He⁺ in a harmonic well and in an electric field of 0.008, m = 2: a lower bound from the local energy, built term by term

An electron moves at distance r from a nucleus of charge 2 fixed at the origin. A harmonic trap centred on the origin has frequency 0.05 along z and 0 across. An electric field of 0.008 is parallel to z. E is the lowest level with angular momentum 2 about the z axis. In atomic units
  H = −∇²/2 + V, with V = −2/r + z/125 + z²/800.
A large variational calculation gives E ≈ −0.219058 (computed). The task is to prove a lower bound without a basis set.

The configurations are |z| ≤ r. The lowest state is unique and has no nodes beyond those that its symmetry forces, so it is χ times a function of r and z, where χ = (x + iy)². As ∇²χ = 0, ∇²(χf) = χΔf, where Δf = ∇²f + 2∇χ·∇f/χ. Then
  |∇r|² = 1, |∇z|² = 1, ∇r·∇z = z/r, Δr = 6/r, Δz = 0.

The local energy of φ = χ exp(−S) is
  W = Hφ/φ = V + ΔS/2 − |∇S|²/2.
For any state ψ of this form, integration by parts gives ⟨ψ|H − W|ψ⟩ = ∫|∇ψ − ψ∇φ/φ|²/2 ≥ 0, so E ≥ inf W (Barta's inequality). Here S must be finite inside the region. It may have cusps, but no kink across a surface, which would add a delta function to W. W is concave in the coefficients of S, so optimizing them is a convex problem with one constraint for each configuration, and only a few constraints are active. Adding a multiple of f to S changes W at the rate Δf/2 − ∇S·∇f. It can raise the best bound by at most its coefficient times the sum of these rates, weighted by the active constraints' Lagrange multipliers. Limits are for ε → 0⁺. Where W diverges, the constraint is that its leading coefficient is not negative, and the rates are those of that coefficient. The rates use the printed coefficients. Multipliers and optimized values are only computed. The multipliers add up to 1, apart from those where W diverges, and negligible ones are left out. “Proved” means that W ≥ the bound, with its denominators cleared, was verified rigorously for all configurations by Bernstein subdivision. Proved bounds are rounded down, and the gaps and their percentages come from the bounds and E as printed.

Start with S = αr + βz, for which
  W = (3α − 2)/r − α²/2 − β²/2 − αβz/r + z/125 + z²/800.
With β = 0 and α = 0.667, E ≥ −0.2353 is proved, which leaves a gap of 0.016 to the computed E.
At the optimum, the active constraints are:
  (1) r = 1/ε + 3, z = −3 (far away, at 90° to +z): W → −α²/2 − β²/2 − 51/4000, multiplier 1
  (2) r = ε, z = 0 (at the origin, at 90° to +z): εW → 3α − 2, multiplier 0.22
Constraint (1) lies on r = 1/ε + ℓ, z = −ℓ for some ℓ, where
  W → −α²/2 − β²/2 − ℓ/125 + ℓ²/800.

Each new term comes from a scan of simple ones, with constants sized from the variational wave function. Every candidate in turn is added, with all the coefficients roughly optimized, and one is picked by how much of the gap it closes, with a penalty for a long Δf. The other candidates shown are sampled afterwards, favouring those that gain, but leaving out any that beat it or nearly tie. Pairs of the candidates shown are tried too, though some may be skipped. A pair is kept only if it looks clearly better than those tried that include the term picked and have no tiny coefficient. The search also tries dropping a term that it added earlier, or changing any constant in it. These tries are reported only when they are adopted.

Round 1. About 50 candidates are tried for a term γf, including these:
  f = ln(2 + r), Δf = 6/(r(2 + r)) − 1/(2 + r)².
  f = ln(100 + r²), Δf = 14/(100 + r²) − 4r²/(100 + r²)².
  f = z²/r, Δf = 2/r − 8z²/r³.
  f = 1/(10 + r + z), Δf = −6/(r(10 + r + z)²) + 4/(10 + r + z)³ + 4z/(r(10 + r + z)³).
  f = 1/(20 + r − z), Δf = −6/(r(20 + r − z)²) + 4/(20 + r − z)³ − 4z/(r(20 + r − z)³).
  f = ln(30 + r²), Δf = 14/(30 + r²) − 4r²/(30 + r²)².
  f = ln(20 + r − z), Δf = 6/(r(20 + r − z)) − 2/(20 + r − z)² + 2z/(r(20 + r − z)²).
With all the coefficients optimized again:
  f | rates at (1), (2) | weighted sum | best γ | bound
  ln(2 + r) | 0, 1.5 | 0.33 | 0.13 | −0.2255
  ln(100 + r²) | 0, 0 | 0 | no gain (meaning under about 1% of what is left to gain)
  z²/r | 0, 1 | 0.22 | no gain
  1/(10 + r + z) | 0, −0.03 | −0.0066 | −2.5 | −0.2301
  1/(20 + r − z) | 0, −0.0075 | −0.0017 | −11 | −0.2251
  ln(30 + r²) | 0, 0 | 0 | no gain
  ln(20 + r − z) | 0, 0.15 | 0.033 | 0.95 | −0.2253
Keep 1/(20 + r − z), so that S = αr + βz + γ/(20 + r − z).
With γ = −10, β = 0.06 and α = 0.647, E ≥ −0.2252 is proved, which leaves a gap of 0.0061.
At the optimum, the active constraints are:
  (1) r = 5.6, z = −0.8 (at 98° to +z): multiplier 0.88
  (2) r = 1.9, z = 0.9 (at 62° to +z): multiplier 0.12

Round 2. About 45 candidates are tried for a term δf, including these:
  f = z³/(20 + r)³, Δf = 6z/(20 + r)³ − 36z³/(r(20 + r)⁴) + 12z³/(20 + r)⁵.
  f = ln(2 + r).
  f = z/(10 + r²), Δf = 8r²z/(10 + r²)³ − 18z/(10 + r²)².
  f = z³/r², Δf = 6z/r² − 18z³/r⁴.
  f = z²/(20 + r)², Δf = 2/(20 + r)² − 20z²/(r(20 + r)³) + 6z²/(20 + r)⁴.
  f = z², Δf = 2.
  f = z²/r.
With all the coefficients optimized again:
  f | rates at (1), (2) | weighted sum | best δ | bound
  z³/(20 + r)³ | −0.00014, 0.00015 | −0.00011 | −8.2 | −0.2245
  ln(2 + r) | −0.0243, 0.196 | 0.0021 | no gain
  z/(10 + r²) | 0.00054, −0.052 | −0.0058 | −0.068 | −0.2250
  z³/r² | −0.073, 0.15 | −0.046 | no gain
  z²/(20 + r)² | 0.0014, 0.00047 | 0.0013 | 2.5 | −0.2228
  z² | 0.92, 0.36 | 0.85 | 0.0054 | −0.2216
  z²/r | 0.16, −0.13 | 0.13 | no gain
Keep z², so that S = αr + βz + γ/(20 + r − z) + δz².
With δ = 0.0054, γ = −24, β = 0.093 and α = 0.63, E ≥ −0.2218 is proved, which leaves a gap of 0.0027.
At the optimum, the active constraints are:
  (1) r = 5.1, z = −1.2 (at 104° to +z): multiplier 0.71
  (2) r = 3.4, z = 2.2 (at 50° to +z): multiplier 0.23
  (3) r = 4, z = −4 (along −z): multiplier 0.06
Constraint (3) lies on r = ℓ, z = −ℓ for some ℓ, where
  W = (3α − 2)/ℓ + δ − ℓ/125 + ℓ²/800 − 3γ/(ℓ(20 + 2ℓ)²) + 4γ/(20 + 2ℓ)³ − (α − β + 2δℓ − 2γ/(20 + 2ℓ)²)²/2.

Round 3. About 45 candidates are tried for a term ηf, including these:
  f = z³/r².
  f = 1/(5 + r + z), Δf = −6/(r(5 + r + z)²) + 4/(5 + r + z)³ + 4z/(r(5 + r + z)³).
  f = ln(100 + r² − z²), Δf = 12/(100 + r² − z²) − 4r²/(100 + r² − z²)² + 4z²/(100 + r² − z²)².
  f = z²/r.
  f = ln(2 + r − z), Δf = 6/(r(2 + r − z)) − 2/(2 + r − z)² + 2z/(r(2 + r − z)²).
  f = 1/(10 + r + z).
With all the coefficients optimized again:
  f | rates at (1), (2), (3) | weighted sum | best η | bound
  z³/r² | −0.11, −0.39, 2.1 | −0.042 | no gain
  1/(5 + r + z) | 0.0016, 0.0059, −0.03 | 0.00069 | no gain
  ln(100 + r² − z²) | −0.0064, 0.030, 0.06 | 0.0060 | 0.31 | −0.22017
  z²/r | 0.14, −0.55, −1.4 | −0.11 | −0.0050 | −0.22137
  ln(2 + r − z) | −0.039, 0.17, −0.073 | 0.0070 | 0.028 | −0.22152
  1/(10 + r + z) | 0.00034, 0.0023, −0.0075 | 0.00032 | 0.92 | −0.22145
Keep ln(100 + r² − z²), so that S = αr + βz + γ/(20 + r − z) + δz² + η ln(100 + r² − z²).
With η = 0.3, δ = 0.009, γ = −32, β = 0.1085 and α = 0.5929, E ≥ −0.22022 is proved, which leaves a gap of 0.0012.
At the optimum, the active constraints are:
  (1) r = 4.26, z = 1.37 (at 71° to +z): multiplier 0.49
  (2) r = 7, z = −2.5 (at 111° to +z): multiplier 0.42
  (3) r = 1.86, z = −1.86 (along −z): multiplier 0.09

Round 4. About 45 candidates are tried for a term ζf, including these:
  f = ln(30 + r² − z²), Δf = 12/(30 + r² − z²) − 4r²/(30 + r² − z²)² + 4z²/(30 + r² − z²)².
  f = z³/(2 + r)³, Δf = 6z/(2 + r)³ − 36z³/(r(2 + r)⁴) + 12z³/(2 + r)⁵.
  f = ln(2 + r − z).
  f = ln(2 + r).
  f = z/(5 + r)², Δf = 6z/(5 + r)⁴ − 16z/(r(5 + r)³).
  f = ln(10 + r² − z²), Δf = 12/(10 + r² − z²) − 4r²/(10 + r² − z²)² + 4z²/(10 + r² − z²)².
  f = z²/(2 + r), Δf = 2/(2 + r) − 10z²/(r(2 + r)²) + 2z²/(2 + r)³.
With all the coefficients optimized again:
  f | rates at (1), (2), (3) | weighted sum | best ζ | bound
  ln(30 + r² − z²) | 0.00288, −0.0443, 0.2 | 0.00081 | no gain
  z³/(2 + r)³ | 0.0083, −0.0053, 0.20 | 0.020 | 0.019 | −0.21999
  ln(2 + r − z) | 0.031, −0.046, −0.0000012 | −0.0041 | −0.014 | −0.22012
  ln(2 + r) | −0.012, −0.030, 0.22 | 0.0013 | 0.054 | −0.22015
  z/(5 + r)² | −0.0036, 0.00080, 0.028 | 0.0011 | 0.44 | −0.21989
  ln(10 + r² − z²) | −0.015, −0.070, 0.6 | 0.017 | 0.0031 | −0.22015
  z²/(2 + r) | 0.021, 0.0043, −0.77 | −0.057 | −0.0059 | −0.22002
Keep z/(5 + r)², so that S = αr + βz + γ/(20 + r − z) + δz² + η ln(100 + r² − z²) + ζz/(5 + r)².
With ζ = 0.4, η = 0.45, δ = 0.011, γ = −42, β = 0.1211 and α = 0.5635, E ≥ −0.21991 is proved, which leaves a gap of 0.00085.
At the optimum, the active constraints are:
  (1) r = 4.61, z = 0.93 (at 78° to +z): multiplier 0.61
  (2) r = 6.7, z = −3.6 (at 123° to +z): multiplier 0.31
  (3) r = 1.82, z = −0.67 (at 112° to +z): multiplier 0.08

Round 5. About 40 candidates are tried for a term κf, including these:
  f = ln(10 + r²), Δf = 14/(10 + r²) − 4r²/(10 + r²)².
  f = ln(2 + z²), Δf = 2/(2 + z²) − 4z²/(2 + z²)².
  f = r²/(20 + r), Δf = 14/(20 + r) − 10r/(20 + r)² + 2r²/(20 + r)³.
  f = ln(5 + r), Δf = 6/(r(5 + r)) − 1/(5 + r)².
  f = ln(2 + r − z).
  f = z³/(5 + r)², Δf = 6z/(5 + r)² − 24z³/(r(5 + r)³) + 6z³/(5 + r)⁴.
  f = r², Δf = 14. It makes ε²W → −2κ² at r = 1/ε, z = 0, so κ = 0.
With all the coefficients optimized again:
  f | rates at (1), (2), (3) | weighted sum | best κ | bound
  ln(10 + r²) | −0.022, −0.059, 0.31 | −0.0069 | −0.039 | −0.21980
  ln(2 + z²) | 0.0087, −0.21, 0.15 | −0.048 | no gain
  r²/(20 + r) | 0.015, −0.065, 0.20 | 0.005 | 0.042 | −0.21974
  ln(5 + r) | −0.00897, −0.0204, 0.136 | −0.00092 | −0.048 | −0.21986
  ln(2 + r − z) | 0.0044, −0.053, 0.11 | −0.0049 | −0.0034 | −0.21987
  z³/(5 + r)² | 0.024, 0.022, −0.033 | 0.019 | 0.0080 | −0.21980
Keep r²/(20 + r), so that S = αr + βz + γ/(20 + r − z) + δz² + η ln(100 + r² − z²) + ζz/(5 + r)² + κr²/(20 + r).
With κ = 0.04, ζ = 0.5, η = 0.3, δ = 0.0097, γ = −43.2, β = 0.1216 and α = 0.56, E ≥ −0.21976 is proved, which leaves a gap of 0.00070.
At the optimum, the active constraints are:
  (1) r = 4.87, z = 0.94 (at 79° to +z): multiplier 0.63
  (2) r = 6.7, z = −2.9 (at 116° to +z): multiplier 0.26
  (3) r = 2.9, z = −2.9 (along −z): multiplier 0.1
  (4) r = 0.5, z = 0.5 (along +z): multiplier 0.01
Constraint (4) lies on r = ℓ, z = ℓ for some ℓ, where
  W = (1200α − 3γ − 800)/(400ℓ) + δ + 3η/50 + ℓ/125 + ℓ²/800 + 7κ/(20 + ℓ) − 5κℓ/(20 + ℓ)² + κℓ²/(20 + ℓ)³ − 8ζ/(5 + ℓ)³ + 3ζℓ/(5 + ℓ)⁴ − (α + β + 2δℓ + 2κℓ/(20 + ℓ) − κℓ²/(20 + ℓ)² + ζ/(5 + ℓ)² − 2ζℓ/(5 + ℓ)³)²/2.

Round 6. About 35 candidates are tried for a term νf, including these:
  f = z³/r².
  f = ln(2 + r − z).
  f = ln(2 + r).
  f = z³/(2 + r)³.
  f = r². It makes ε²W → −2ν² at r = 1/ε, z = 0, so ν = 0.
  f = rz, Δf = 8z/r. It makes ε²W → −ν²/2 at r = 1/ε, z = 0, so ν = 0.
  f = 1/(10 + r + z).
With all the coefficients optimized again:
  f | rates at (1), (2), (3), (4) | weighted sum | best ν | bound
  z³/r² | 0.094, −0.047, 2.7, −13 | 0.19 | 0.00075 | −0.21966
  ln(2 + r − z) | −0.0017, −0.049, −0.062, 3 | 0.010 | 0.014 | −0.21967
  ln(2 + r) | −0.0206, −0.0292, 0.0614, 2.04 | 0.0060 | 0.074 | −0.21957
  z³/(2 + r)³ | 0.0068, −0.0033, 0.19, −0.039 | 0.022 | 0.018 | −0.21955
  1/(10 + r + z) | 0.00166, 0.000137, −0.0103, −0.0349 | −0.00030 | −1.4 | −0.21951
Keep 1/(10 + r + z), so that S = αr + βz + γ/(20 + r − z) + δz² + η ln(100 + r² − z²) + ζz/(5 + r)² + κr²/(20 + r) + ν/(10 + r + z).
With ν = −1.4, κ = 0.12, ζ = 0.5, η = 0.14, δ = 0.0095, γ = −52, β = 0.1301 and α = 0.5247, E ≥ −0.21954 is proved, which leaves a gap of 0.00048.

In all, S = 0.5247r + 0.1301z − 52/(20 + r − z) + 0.0095z² + 0.14 ln(100 + r² − z²) + 0.5z/(5 + r)² + 0.12r²/(20 + r) − 1.4/(10 + r + z)
gives E ≥ −0.21954. The gap is 3.0% of the first one. Optimized, all the terms give −0.21951, and leaving out one that was added earlier would give:
  without 1/(20 + r − z): −0.2219
  without z²: −0.2233
  without ln(100 + r² − z²): −0.22033
  without z/(5 + r)²: −0.21961
  without r²/(20 + r): −0.21987